Three electrons in a triple well, in one dimension

Three electrons (ħ = m = 1) move in the continuum on the whole line, in the potential v(x) = −5 exp(−(x + 3)²/0.5625) − 4.5 exp(−x²/0.5625) − 4 exp(−(x − 3)²/0.5625). They have the softened Coulomb repulsion w(r) = 1/√(r² + 0.0625). E is the lowest doublet, and E′ the lowest quartet.

Bounds, including those on v, orbital energies and Onsager's cost, are rounded outwards (lower ones down, upper ones up). Gaps come from the printed numbers.

Cutting the line at ±7 with Neumann conditions can only lower E, and v ≥ −0.001 outside. With one, two or three electrons out there, their repulsion dropped and the rest bounded as below, the energy is at least −5.720 − 0.001 = −5.721, −3.228 − 2 × 0.001 = −3.230 or −3 × 0.001 = −0.003. So a lower bound for |x| < 7 holds on the whole line, up to −5.721.

Inside the cuts, orbitals 1 to 5 have energies of at least −3.228, −2.837, −2.449, −0.616, −0.354. Dropping w gives E ≥ −2 × 3.228 − 2.837 = −9.293.

Onsager: w is positive definite, so the three electrons with countercharges 0.8, 0.6 and 0.5 at −3, 0 and 3 have energy ≥ 0, self-terms included. In place of their repulsion, v gains 0.8w(|x + 3|) + 0.6w(|x|) + 0.5w(|x − 3|), at a cost of ½(3 + 0.8² + 0.6² + 0.5²)w(0) + 0.78w(3) + 0.4w(6) ≤ 8.826. The new levels inside the cuts give E ≥ −2 × 0.924 − 0.881 − 8.826 = −11.555, worse than dropping w.

A preliminary trial state gives E ≤ −7.65. Bazley's inequality w ≥ P[P(w + c)⁻¹P]⁻¹P − c holds for any projection P and shift c > 0. If P keeps the orbital products with energy under the cutoff −7.65 + 3c, all others stay at or above −7.65, and a finite matrix gives the bound. Projected singly, the pairs in the orbitals (1,1,2), even or odd under exchange, would trade means for harmonic means:
pair | number | ⟨w⟩ | 1/⟨1/(w + 0.15)⟩ − 0.15
(1,1) even | 1 | 2.283 | 1.803
(1,2) odd | 1.5 | 0.353 − 0.005 ≈ 0.348 | 0.336
(1,2) even | 0.5 | 0.353 + 0.005 ≈ 0.358 | 0.338
First order is about −9.293 + 2.283 + 1.5 × 0.348 + 0.5 × 0.358 ≈ −6.309. The cutoff −7.2 keeps eight doublets and gives −7.673. The best trial state's main configurations in the first eight orbitals have these uncertified weights.
orbitals | energy | in that matrix's lowest state | in the best trial state
(1,2,3) | −3.228 − 2.837 − 2.449 = −8.514 | 0.9878 | 0.9861
(1,2,2) | −3.228 − 2 × 2.837 = −8.902 | 0.0059 | 0.0058
(1,1,3) | −2 × 3.228 − 2.449 = −8.905 | 0.0030 | 0.0032
(1,3,3) | −3.228 − 2 × 2.449 = −8.126 | 0.0022 | 0.0019
(2,2,3) | −2 × 2.837 − 2.449 = −8.123 | 0.0011 | 0.0011
(1,2,5) | −3.228 − 2.837 − 0.354 = −6.419 | left out | 0.0007
(2,3,4) | −2.837 − 2.449 − 0.616 = −5.902 | left out | 0.0005
all others | – | under 0.0005 | 0.0007

Rayleigh–Ritz with walls at ±7 gives upper bounds, and gaps are relative to w's effect, 1.64.
c | cutoff | Neumann states | lower | upper | gap | time
0.15 | −7.2 | 8 | −7.673 | −7.645 | 1.7% | 30 ms
0.5 | −6.15 | 20 | −7.659 | −7.647 | 0.73% | 40 ms
1 | −4.65 | 66 | −7.6516 | −7.6503 | 0.079% | 40 ms
2 | −1.65 | 252 | −7.650913 | −7.650833 | 0.0049% | 90 ms
3 | 1.35 | 634 | −7.650882 | −7.650850 | 0.0020% | 0.23 s
At the fixed cutoff −1.65, c = 0.1 gives −7.651058, c = 1 gives −7.650947, c = 2 gives −7.650913 and c = 2.2 gives only the omitted states' −1.65 − 3 × 2.2 = −8.25. Altogether −7.650882 ≤ E ≤ −7.650850.

The same method encloses the other state.
state | bound without w (inside the cuts) | main orbitals and weight | lower | upper | minus E
lowest quartet | −8.514 | (1,2,3), over 99% | −7.6499865 | −7.6499791 | [0.0008635, 0.0009029]

Other repulsions give:
w | E | E′ − E
0.1/√(r² + 0.0625) | [−8.9954, −8.9939] | [0.56834, 0.56986]
0.25/√(r² + 0.0625) | [−8.5602, −8.5531] | [0.25733, 0.26445]
0.5/√(r² + 0.0625) | [−8.08226, −8.08218] | [0.00224, 0.00235]
1.5/√(r² + 0.0625) | [−7.22269, −7.22265] | [0.00043, 0.00051]